The order of the low levels of H₅³⁺ (twisted bow tie, R = 3 bohr)

Two electrons move in the continuum around fixed nuclei: the equilateral triangles H(1)–H(2)–H(3) and H(1)–H(4)–H(5), of side R, point in opposite directions from H(1), in perpendicular planes, where R = 3. In atomic units Ĥ = h₁ + h₂ + 1/r₁₂, with h = −∇²/2 − 1/r_H(1) − 1/r_H(2) − 1/r_H(3) − 1/r_H(4) − 1/r_H(5). Energies omit the nuclear repulsion, 6·1/3 + 4·1/5.612 ≈ 2.713. The point group is D2d, with H(1) at (0, 0, 0) and H(2) at (1.06, −1.06, 2.60) and the others placed by symmetry. Levels are numbered 1¹A₁, 2¹A₁, … in each sector. How much of their order can be proved?

Bounds are rounded outwards (lower ones down, upper ones up). Gaps come from the printed numbers.

The states of h below −0.68 are counted by the eigenvalues above 1 of its Birman–Schwinger kernel. Expanding that in 1425 Sturmians, with a bound on the rest, shows that eigenvalue number 20 is at most 0.977, so there are only 19: 5×a₁ + 4×b₂ + 4×e + b₁ + a₂. Gaussian orbitals |i⟩ approximate those, and 2×e + 2×b₂ + 3×a₁ + b₁ more allow for correlation. Bounds on their residuals prove h ≥ Σ eᵢ|i⟩⟨i| − 0.68(1 − P), where P projects on all 29. These are the main ones used below, with their radius about the centre of charge, their mean inverse distance from each kind of centre (which shows where they sit) and their e:

orbital | √⟨r²⟩ | ⟨1/r_H(1)⟩ | ⟨1/r_H(2)⟩ | e
1a₁ | 1.88 | 0.91 | 0.36 | −1.8663
1b₂ | 2.94 | 0.39 | 0.45 | −1.6284
2a₁ | 2.97 | 0.62 | 0.43 | −1.4435
1e | 3.12 | 0.36 | 0.44 | −1.4024
2e | 3.1 | 0.40 | 0.32 | −1.1049
3a₁ | 3.6 | 0.38 | 0.27 | −0.9693

Without repulsion a configuration has its bare energy, the sum of its e. A state with an electron outside P is only known to lie above −1.8663 − 0.68 = −2.5463, a ceiling on every bound from these orbitals. Bazley's projection restores part of the repulsion: by Cauchy–Schwarz, 1/r₁₂ is at least the operator that is (Q r₁₂ Q)⁻¹ on a set Q of configurations and 0 elsewhere, so that replacement lowers every level. Here Q holds all 841 products, and the true Ĥ in the same space gives upper bounds (39 s). Each gap is relative to the level's distance below the one-electron ion at −1.866.

level | leading configuration (uncertified) | its bare energy | lower | upper | gap
1¹A₁ | (1a₁)² 79% | −1.8663 − 1.8663 = −3.7326 | −3.298 | −3.287 | 0.77%
1³B₂ | 1a₁ 1b₂ 95% | −1.8663 − 1.6284 = −3.4947 | −3.216 | −3.213 | 0.22%
1¹B₂ | 1a₁ 1b₂ 92% | −1.8663 − 1.6284 = −3.4947 | −3.098 | −3.085 | 1.1%
1³A₁ | 1a₁ 2a₁ 98% | −1.8663 − 1.4435 = −3.3098 | −2.995 | −2.989 | 0.53%
1³E | 1a₁ 1e 93% | −1.8663 − 1.4024 = −3.2687 | −2.980 | −2.973 | 0.63%
2¹A₁ | (1b₂)² 63% | −1.6284 − 1.6284 = −3.2568 | −2.972 | −2.957 | 1.4%
1¹E | 1a₁ 1e 80% | −1.8663 − 1.4024 = −3.2687 | −2.959 | −2.950 | 0.83%
2³B₂ | 1b₂ 2a₁ 94% | −1.6284 − 1.4435 = −3.0719 | −2.819 | −2.813 | 0.63%
3¹A₁ | 1a₁ 2a₁ 61% | −1.8663 − 1.4435 = −3.3098 | −2.808 | −2.777 | 3.4%
2³E | 1b₂ 1e 88% | −1.6284 − 1.4024 = −3.0308 | −2.771 | −2.764 | 0.78%
2¹E | 1b₂ 1e 51% | −1.6284 − 1.4024 = −3.0308 | −2.711 | −2.697 | 1.7%
2¹B₂ | 1b₂ 2a₁ 78% | −1.6284 − 1.4435 = −3.0719 | −2.687 | −2.671 | 2.0%
3³E | 1a₁ 2e 93% | −1.8663 − 1.1049 = −2.9712 | −2.668 | −2.658 | 1.3%
3¹E | 1a₁ 2e 77% | −1.8663 − 1.1049 = −2.9712 | −2.647 | −2.635 | 1.6%
1¹B₁ | (1e)² 97% | −1.4024 − 1.4024 = −2.8048 | −2.606 | −2.603 | 0.41%
1³A₂ | (1e)² 98% | −1.4024 − 1.4024 = −2.8048 | −2.606 | −2.602 | 0.54%
4¹A₁ | (2a₁)² 44% | −1.4435 − 1.4435 = −2.8870 | −2.583 | −2.575 | 1.1%
2³A₁ | 1a₁ 3a₁ 95% | −1.8663 − 0.9693 = −2.8356 | −2.566 | −2.556 | 1.4%
4³E | 2a₁ 1e 90% | −1.4435 − 1.4024 = −2.8459 | −2.564 | −2.555 | 1.3%

The same calculation puts every other level at −2.547 or above, so exactly 7·1 + 3·2 + 5·3 + 4·6 = 52 states lie lower, counting each level's spin and spatial degeneracy. The proved order is 1¹A₁ < 1³B₂ < 1¹B₂ < 1³A₁ < 1³E < {2¹A₁, 1¹E} < 2³B₂ < 3¹A₁ < 2³E < 2¹E < 2¹B₂ < 3³E < 3¹E < {1¹B₁, 1³A₂} < 4¹A₁ < {2³A₁, 4³E}, with overlapping enclosures in braces. Repulsion puts 2³B₂ below 3¹A₁, although 1b₂ 2a₁ starts 0.2379 above 1a₁ 2a₁.

Separate Temple–Lehmann bounds with correlated Gaussians narrow 1¹A₁ to [−3.2894082, −3.2893163], 1³B₂ to [−3.2133913, −3.2133470] and 1¹B₂ to [−3.088271, −3.088153].

Where one configuration makes up at least half of both a triplet and a singlet of the same symmetry, the best of these enclosures test Hund's rule. The means are those of the pure configuration in each spin:

configuration | levels | ⟨r₁₂⟩ | ⟨1/r₁₂⟩ | singlet − triplet | lower level
1a₁ 1b₂ | 1³B₂, 1¹B₂ | 3.78, 2.70 | 0.302, 0.467 | [0.1250760, 0.1252383] | triplet
1a₁ 2a₁ | 1³A₁, 3¹A₁ | 3.36, 3.04 | 0.333, 0.525 | [0.181, 0.218] | triplet
1a₁ 1e | 1³E, 1¹E | 3.58, 3.23 | 0.318, 0.399 | [0.014, 0.030] | triplet
1b₂ 2a₁ | 2³B₂, 2¹B₂ | 4.77, 2.76 | 0.256, 0.489 | [0.126, 0.148] | triplet
1b₂ 1e | 2³E, 2¹E | 4.19, 3.63 | 0.278, 0.437 | [0.053, 0.074] | triplet
1a₁ 2e | 3³E, 3¹E | 3.46, 3.24 | 0.336, 0.402 | [0.011, 0.033] | triplet